The quantum defect of the 1s ns series around a charge 4 with an inner particle of mass 3 and charge −1

In atomic units and in the continuum, with a fixed centre, H = p₁²/6 + p₂²/2 − 4/r₁ − 4/r₂ + 1/r₁₂. Write its levels with L = 0 and even parity as −24 + εₙ, for n = 1, 2, …, and bound εₙ.

Final and intermediate bounds are rounded outwards (lower ones down, upper ones up), with their coefficients rounded in the safe direction. Gaps come from the printed bounds.

1. Projection. Let P put particle 1 in e^(−12r), at −24. States orthogonal to P lie above −6 − 8 = −14 even without repulsion. As ⟨r₁²⟩ = 1/48 ≤ 0.145², Pr₁₂P ≤ √(r² + 0.145²)P, with r = r₂. By Cauchy–Schwarz 1/r₁₂ ≥ P(Pr₁₂P)⁻¹P, so the εₙ lie above the s levels of V = −4/r + 1/√(r² + 0.145²).

2. Tangents. With y = r/0.145, the repulsion is 0.145f(y)/r², where f = y²/√(1 + y²). Its slope y(y² + 2)/(1 + y²)^(3/2) rises until y = √2 and then stays above 1, so f lies above its tangents of slope at most 1, whose coefficients are rounded down here. Each gives a Coulomb potential with a 1/r² term, which is solved by lowering ℓ and n by some δ. The rows include the best of six tangents tried.
At y = 8/15, the line 0.836y − 0.196 gives V ≥ −3.164/r − 0.0285/r², δ = 0.5 − √(0.5² − 0.057) ≤ 0.0607 and ε₁ ≥ −3.164²/(2·0.9393²) ≥ −5.68.
At y = 3/4, the line 0.984y − 0.288 gives V ≥ −3.016/r − 0.0418/r², δ = 0.5 − √(0.5² − 0.0836) ≤ 0.0921 and ε₁ ≥ −3.016²/(2·0.9079²) ≥ −5.52.
At y² = (√5 − 1)/2, the line y − 0.301 gives V ≥ −3/r − 0.0437/r², δ = 0.5 − √(0.5² − 0.0874) ≤ 0.0968 and ε₁ ≥ −3²/(2·0.9032²) ≥ −5.52.

3. Trial states. The cloud of e^(−12r) has the potential 1/r − (12 + 1/r)e^(−24r) < 1/r. So outer orbitals of charge 3 give εₙ ≤ −9/(2n²), by min–max. For e^(−3r) the exponential term takes off a further (1/5)³·(12 + 15) ≥ 0.21, so ε₁ ≤ −9/2 − 0.21 = −4.71.

Result: −5.52 ≤ ε₁ ≤ −4.71. Relative to the fully screened binding energy, 9/2, the gaps are 21.6% (slope 0.836), 18.0% (slope 0.984) and 18.0% (slope 1). Higher up, with the best of these lines each time:
−1.25 ≤ −3²/(2·1.9032²) ≤ ε₂ ≤ −9/8 ≤ −1.12
−0.534 ≤ −3²/(2·2.9032²) ≤ ε₃ ≤ −1/2 = −0.5
−0.1872 ≤ −3²/(2·4.9032²) ≤ ε₅ ≤ −9/50 = −0.18
−0.01136 ≤ −3²/(2·19.9032²) ≤ ε₂₀ ≤ −9/800 = −0.01125
Every member's quantum defect lies between 0 and 0.0968.